Grand potential of free fermions on a three-dimensional net with coordination 4 and 6 at T = 1/2

The infinite net has sites A, B and C in each cell (r₁,r₂,r₃). The bonds are A–B, A–B(0,−1,0), A–C(1,0,0), A–C(1,−1,−1), B–B(0,0,1), B–C, B–C(0,1,0), C–C(0,0,1) and their translates, where a bare letter means cell 0. Spinless fermions hop with the one-particle matrix h, whose elements are −1 on every bond, at zero chemical potential. With Boltzmann's constant 1, bound W = −T ln 2 − Ω, where Ω is the grand potential per site.

Bounds are rounded outwards (lower ones down, upper ones up), and the gaps between them come from the printed numbers.

Over h's eigenvalues ε, Ω = ⟨ε⟩/2 − T⟨ln 2cosh(ε/2T)⟩. So W is the mean of g(x) = (1/2) ln cosh(√x) over the spectrum of x = h². As a sum of T ln(1 + x/ν²) over Matsubara frequencies ν, g has derivatives of alternating sign. The absolute entries of h map the site weights (3, 4, 4) to (16, 22, 22), at most 11/2 times as much, so x ≤ 121/4.

Summing the squares in a row of hᵏ gives the diagonal of h²ᵏ.
At A, h²: 4×1² = 4; h⁴: 4² + 2² + 18×1² = 38; h⁶: 2×10² + 2×9² + 4×4² + 22×2² + 30×1² = 544; h⁸: 38² + 32² + 4×22² + 4×19² + 6×18² + 2×16² + 2×12² + 2×6² + 12×5² + 13×4² + 24×3² + 40×2² + 30×1² = 9578.
At B, h²: 6×1² = 6; h⁴: 6² + 6×2² + 14×1² = 74; h⁶: 2×14² + 2×13² + 2×10² + 4×5² + 4×3² + 24×2² + 22×1² = 1184; h⁸: 74² + 4×39² + 2×38² + 6×22² + 8×18² + 4×9² + 4×7² + 8×6² + 4×5² + 8×4² + 56×3² + 12×2² + 22×1² = 21554.
At C, h²: 6×1² = 6; h⁴: 6² + 5×2² + 16×1² = 72; h⁶: 2×14² + 2×13² + 2×9² + 2×4² + 8×3² + 26×2² + 20×1² = 1120; h⁸: 72² + 4×39² + 32² + 2×26² + 2×22² + 4×19² + 6×18² + 2×16² + 4×7² + 14×6² + 8×5² + 7×4² + 52×3² + 16×2² + 20×1² = 20076.

For k = 0, 1, …, the moments mₖ = ⟨xᵏ⟩ begin 1, 16/3, 184/3, 2848/3, 51208/3, 1011146/3, 21355312/3, 475066076/3. The means of (121/4 − x)xᵏ begin 299/12, 100, 906, 11648, 537896/3, 18463709/6.

A Gauss, Radau or Lobatto rule replaces the spectrum by a few weighted nodes with the same moments up to order K, fixing none, one or both ends of x's range as nodes. The others are the roots of a polynomial that is orthogonal under the weight which vanishes at those ends. The rule integrates a Hermite interpolant of g, whose remainder has one sign, so rules with a node at 0 give lower bounds and the others upper bounds.
K = 1: Lobatto gives (299/363) g(0) + (64/363) g(121/4), so W ≥ 0.423.
   Gauss gives g(16/3), so W ≤ 0.814.
K = 2: Radau gives (37/69) g(0) + (32/69) g(23/2), so W ≥ 0.625.
   Radau gives 0.9497 g(1200/299) + 0.05031 g(121/4) ≈ 0.631 + 0.121, so W ≤ 0.752.
K = 3: Lobatto gives 0.4588 g(0) + 0.52088 g(453/50) + 0.02030 g(121/4) ≈ 0 + 0.6040 + 0.0488, so W ≥ 0.652.
   Gauss, from the roots of 37x² − 700x + 1464, gives 0.7920 g(2.394) + 0.2080 g(16.52) ≈ 0.356 + 0.351, so W ≤ 0.707.
K = 4: Radau, from the roots of 61x² − 1538x + 6829, gives 0.3467 g(0) + 0.5384 g(5.753) + 0.1149 g(19.46) ≈ 0 + 0.4613 + 0.2136, so W ≥ 0.674.
   Radau, from the roots of 75447x² − 1197776x + 2063784, gives 0.729982 g(1.96663) + 0.261327 g(13.9091) + 0.008691 g(121/4) ≈ 0.28031 + 0.39681 + 0.02089, so W ≤ 0.699.
K = 5: Lobatto, from the roots of 257973x² − 5532584x + 20076516, gives 0.2975 g(0) + 0.5368 g(4.627) + 0.1610 g(16.82) + 0.004709 g(121/4) ≈ 0 + 0.395 + 0.274 + 0.011, so W ≥ 0.680.
   Gauss, from the roots of 85236x³ − 2868137x² + 23146304x − 28451928, gives 0.6378 g(1.493) + 0.30305 g(10.165) + 0.05914 g(21.99) ≈ 0.1952 + 0.3783 + 0.1182, so W ≤ 0.692.

Gaps are relative to the last row's midpoint, W ≈ 0.687, and some odd K are skipped.
K | W ≥ | W ≤ | gap/W
6 | 0.6840 | 0.6896 | 0.82%
7 | 0.6853 | 0.6881 | 0.41%
8 | 0.6861 | 0.6876 | 0.22%
10 | 0.68660 | 0.68697 | 0.054%
12 | 0.68672 | 0.68683 | 0.016%
14 | 0.686759 | 0.686789 | 0.0044%
These rules and 14 exact moments took 0.3 s. The high-temperature series begins 4/3 − 23/9 + 1424/135 − 108817/1890 ≈ −48.25, with growing terms. At K = 8, knowing only x ≤ 121/2 gives W ≤ 0.6879, and having no ceiling W ≤ 0.6881, which multiply the gap by 1.2 and 1.3.

Now reverse the hopping's sign on the B–C(0,1,0) and C–C(0,0,1) bonds.
At A, h²: 4×1² = 4; h⁴: 4² + 18×1² = 34; h⁶: 2×9² + 2×8² + 30×1² = 320.
At B, h²: 6×1² = 6; h⁴: 6² + 14×1² = 50; h⁶: 2×9² + 4×8² + 30×1² = 448.
At C, h²: 6×1² = 6; h⁴: 6² + 16×1² = 52; h⁶: 4×9² + 2×8² + 4×2² + 28×1² = 496.
The moments become 1, 16/3, 136/3, 1264/3, 12488/3, 129506/3, …, first differing at m₂. With the same K for both models, it takes K = 4 to prove that this lowers Ω, by W ≥ 0.712 against the old bound, W ≤ 0.699.